Certified bond orders and spin densities of a seven-site cluster with 12 bonds in the attractive Hubbard model

The seven sites have one orbital each, and the 12 bonds are 1–2–3–4–5, 6–7, 1–3, 1–4, 1–5, 2–4, 2–5, 2–6 and 3–5. The Hamiltonian is H = −t Σ hᵢⱼ + U Σ nᵢ↑nᵢ↓, where hᵢⱼ = Σσ (c†ᵢσ cⱼσ + h.c.) hops along a bond. Here t = 1 and U = −2, so energies are in units of t.

Consider the lowest state of this finite lattice model with seven electrons and total spin S = Sᶻ = 1/2, or the equal mixture if there are several. We bound its expectation values of 12 local operators X, such as h₂₆, Sᶻ₁, n₁↑n₁↓ and S₂·S₆. A bond's order is ⟨hᵢⱼ⟩/2.

Bounds are rounded outwards (lower ones down, upper ones up, after a tiny safety margin that can shift even round values). Ratios and percentages come from the printed numbers.

The one-electron levels are −4.055, −1.161, 0.493, 1 (three times) and 1.723, so seven free electrons leave an open shell, with one in the three orbitals at 1. A Lanczos vector of spin 1/2 over 1225 determinants shows that the lowest doublet has ⟨H⟩ ≤ −12.7910, against −12.6235 for the best determinant found, a correlation energy of 0.1675. So that doublet's ⟨X⟩ lies between the least and greatest values over all moments that obey its ceiling on ⟨H⟩, make ⟨A†B⟩ a positive semidefinite matrix, and have ⟨A†Z⟩ = 0 for Z = Σnᵢ − 7 and the total Sᶻ − 1/2 and S⁺. They are also invariant under the 24 permutations of the sites that preserve H. A and B run over 1, cᵢσ, nᵢ, nᵢ↑nᵢ↓, cᵢ↑cᵢ↓ and the spins Sᵢ and the families below, together with adjoints, spin-rotated images and i ↔ j.

level | added | moments | ⟨H⟩ ≥ | room under the ceiling | room/correlation energy | seconds for all X
1 | nᵢ↓cᵢ↑ on the 7 sites | 140 | −13.1891 | 0.3981 | 238% | 1.5
2 | c†ⱼ↓cᵢ↑cᵢ↓ on the 12 bonds; nᵢcⱼ↑ on the 12 bonds | 400 | −12.8214 | 0.0304 | 18% | 7.2
3 | c†c and cc on all 21 pairs (the D, Q and G conditions); c†ₖ↓cᵢ↑cᵢ↓ on the 5 pairs i, k two bonds apart; nᵢcₖ↑ on the 5 pairs i, k two bonds apart; Sᶻᵢcⱼ↑ + S⁻ᵢcⱼ↓ on the 12 bonds | 904 | −12.7942 | 0.0032 | 1.9% | 67
4 | stationarity conditions, ⟨[H, A†B]⟩ = 0, true of any eigenstate, for A and B of the form cᵢ↑ or nᵢ↓cᵢ↑ | 904 | −12.7936 | 0.0026 | 1.6% | 65

Each end of each interval on ⟨X⟩ has its own verified certificate.

X | level 1 | level 2 | level 3 | level 4 | symmetry-averaged trial state
h₁₂ | [0.13, 0.82] | [0.40, 0.62] | [0.4865, 0.5557] | [0.5171, 0.5260] | 0.5224
h₁₃ | [0.38, 0.89] | [0.601, 0.724] | [0.6619, 0.6941] | [0.6709, 0.6853] | 0.6797
h₂₆ | [0.50, 1.76] | [1.16, 1.57] | [1.3509, 1.4703] | [1.3985, 1.4206] | 1.4144
h₆₇ | [−0.01, 1.66] | [0.29, 0.93] | [0.4024, 0.5750] | [0.4502, 0.5231] | 0.4779
h₂₆ − h₆₇ | [−0.88, 1.49] | [0.34, 1.14] | [0.8243, 1.0197] | [0.8791, 0.9678] | 0.9365
Sᶻ₁ | [−0.015, 0.144] | [0.066, 0.124] | [0.1081, 0.1178] | [0.1093, 0.1168] | 0.1143
Sᶻ₂ | [−0.14, 0.34] | [−0.043, 0.089] | [−0.0059, 0.0182] | [0.0028, 0.0101] | 0.0050
Sᶻ₆ | [−0.13, 0.34] | [−0.023, 0.104] | [0.0112, 0.0394] | [0.0197, 0.0313] | 0.0239
n₁↑n₁↓ | [0.09, 0.46] | [0.141, 0.254] | [0.1536, 0.1756] | [0.1559, 0.1723] | 0.1618
n₇↑n₇↓ | [0.15, 1.01] | [0.67, 0.96] | [0.8597, 0.9204] | [0.8765, 0.9063] | 0.8958
S₁·S₂ | [−0.24, 0.08] | [−0.19, 0.05] | [−0.0320, −0.0214] | [−0.0277, −0.0261] | −0.0270
S₂·S₆ | [−0.36, 0.36] | [−0.27, 0.27] | [−0.1527, −0.1217] | [−0.1394, −0.1339] | −0.1376

Level 2 proves that ⟨h₂₆⟩ > ⟨h₆₇⟩. Subtracting level 4's intervals of h₂₆ and h₆₇ would give [0.8754, 0.9704], 1.07 times as wide as bounding the difference itself.

A worse trial state raises the ceiling. At level 3 the interval for h₆₇ then grows like this:

ceiling raised by | room | interval | width/√room
0 | 0.0032 | [0.4024, 0.5750] | 3.1
0.003 | 0.0062 | [0.3711, 0.6113] | 3.1
0.01 | 0.0132 | [0.3218, 0.6725] | 3.1
0.05 | 0.0532 | [0.1805, 0.8795] | 3.0

From the first row to the third, the width goes as the room to the power 0.50, near the ½ expected if the least energy at fixed ⟨X⟩ is quadratic in ⟨X⟩.